Two-sided bounds on the ionization energies of HSCl

HSCl lies in the yz plane, with z pointing from S to Cl and H on the +y side. It has S–H = 1.36 Å, S–Cl = 2.09 Å and ∠HSCl = 95°. Ĥ is the Coulomb Hamiltonian of 14 electrons (20 more are frozen) in 9 orbitals: 9a′² 10a′² 11a′² 12a′² 3a″² 13a′² 4a″² of Hartree–Fock (RHF) in cc-pVDZ, and the 2 virtual combinations closest to the STO-3G space. Its rounded integrals define a finite-basis problem, not the continuum one. Energies are in eV, with totals counted from E(RHF) = −857.599 Eh. The Fock levels are 9a′ −30.90 (73% on Cl), 10a′ −25.57 (59% on S), 11a′ −16.32 (47% on S), 12a′ −14.33 (55% on Cl), 3a″ −13.93 (74% on Cl), 13a′ −12.44 (77% on Cl), 4a″ −10.44 (72% on S), 14a′ 4.02 (61% on S) and 15a′ 9.98 (51% on H). Percentages are uncertified weights of orbitals on atoms and, below, of vectors in excitations i → a of the RHF determinant (only the largest are listed).

ψ is the lowest of 302 ¹A′ states (in Cs). Bound the vertical ionization energies I₁ ≤ I₂ ≤ …, counted within each symmetry, to ²A″ and ²A′ states of HSCl⁺ in the same orbitals, with trial spaces of up to n + 1 holes and n particles (1h, 2h1p, …) and sharp floors under higher levels. Bounds are rounded outwards. Widths are taken from the printed bounds; other table entries, intermediate steps and diagnostics use unrounded values.

As exceptions, the intervals for I + ε and comparisons between bounds come from the printed numbers. In the tables, the Ritz value θ₁ is an upper bound, and so is rounded up.

A converged Temple bound fixes ψ's energy at −1.0698. Counted from there, Ritz values θ_j are upper bounds on I_j. Let W be the Gram matrix of their residuals, with W₁₁ = σ₁². Let β_m be level m + 1, rounded down after an untimed diagonalization and proved by a Cholesky factorization, so that I_(m+1) ≥ β_m. If θ_m < β_m, the eigenvalues of the m×m matrix θ_j δ_jk − W_jk/√((β_m − θ_j)(β_m − θ_k)) are lower bounds on I₁ to I_m (Lehmann; Temple for m = 1).

²A″ has 910 states, beginning with 92% 4a″ hole, 87% 3a″ hole, 76% 13a′ 4a″ → 14a′ and 84% 13a′ 4a″ → 14a′, and β₁ = 12.77, β₂ = 14.75 and β₃ = 15.65. The bare 4a″ hole has θ = 10.439 + 1.070, and 35% of its variance is from 2h1p terms; its largest part is 14% 12a′ 3a″ → 14a′. At 3h2p, θ₁ = 9.641, θ₂ = 12.850, W₁₁ = 2.942, W₂₂ = 3.492 and |W₁₂| = 0.6049. Temple gives I₁ ≥ 9.641 − 2.942/(12.77 − 9.641) ≈ 8.70. For m = 2 the diagonal is 9.641 − 2.942/5.109 = 9.07 and 12.850 − 3.492/1.900 = 11.01, and the coupling 0.6049/√(5.109×1.900) = 0.194, so I₁ ≥ 9.04 and I₂ ≥ 11.03.
space | size | ms | θ₁ | σ₁ | I₁ ≥ (m = 1) | I₁ ≥ (m = 2) | I₁ ≥ (m = 3) | I₂ without β₁
1h | 2 | 3 | 11.51 | 7.37 | −31.57 | – | – | ≤ 15.00
2h1p | 42 | 5 | 10.49 | 5.44 | −2.50 | −9.57 | −321 | [3.54, 13.57]
3h2p | 270 | 12 | 9.65 | 1.72 | 8.70 | 9.04 | −21.94 | [11.03, 12.86]
4h3p | 670 | 49 | 9.61 | 0.880 | 9.35 | 9.44 | 9.47 | [12.59, 12.79]
At 4h3p, m = 3 is 1.9 times as tight as Temple. At 3h2p, m = 3 is 33 times looser than Temple.

²A′ has 980 states, beginning with 92% 13a′ hole, 90% 12a′ hole, 79% 4a″² → 14a′ and 85% 11a′ hole, and β₁ = 13.78, β₂ = 13.87 and β₃ = 15.57. The bare 13a′ hole has θ = 12.442 + 1.070, and 37% of its variance is from 2h1p terms; its largest part is 11% 11a′ 12a′ → 14a′. At 3h2p, Temple gives I₁ ≥ 11.749 − 1.524²/(13.78 − 11.749) ≈ 10.60.
space | size | ms | θ₁ | σ₁ | I₁ ≥ (m = 1) | I₁ ≥ (m = 2) | I₁ ≥ (m = 3) | I₂ without β₁
1h | 5 | 6 | 13.52 | 7.16 | −178 | – | – | ≤ 15.40
2h1p | 63 | 7 | 12.46 | 5.17 | −7.79 | – | −18.01 | [−7.20, 14.46]
3h2p | 318 | 17 | 11.75 | 1.52 | 10.60 | −30.35 | 1.14 | [11.12, 13.83]
4h3p | 730 | 100 | 11.72 | 0.712 | 11.46 | 9.24 | 11.58 | [13.48, 13.80]
At 4h3p, m = 3 is 1.9 times as tight as Temple. At 3h2p, m = 2 is 37 times looser than Temple.

The best bounds, including those from β, compare with Koopmans' theorem (ε is the Fock level, as rounded) as follows, for the distinct tabulated levels enclosed to within 2 eV:
state | largest part | I | width/I | Koopmans' −ε | I + ε
1 ²A″ | 92% 4a″ hole | [9.47, 9.61] | 1.5% | 10.44 | [−0.97, −0.83]
1 ²A′ | 92% 13a′ hole | [11.58, 11.72] | 1.2% | 12.44 | [−0.86, −0.72]
2 ²A″ | 87% 3a″ hole | [12.77, 12.79] | 0.16% | 13.93 | [−1.16, −1.14]
2 ²A′ | 90% 12a′ hole | [13.78, 13.80] | 0.15% | 14.33 | [−0.55, −0.53]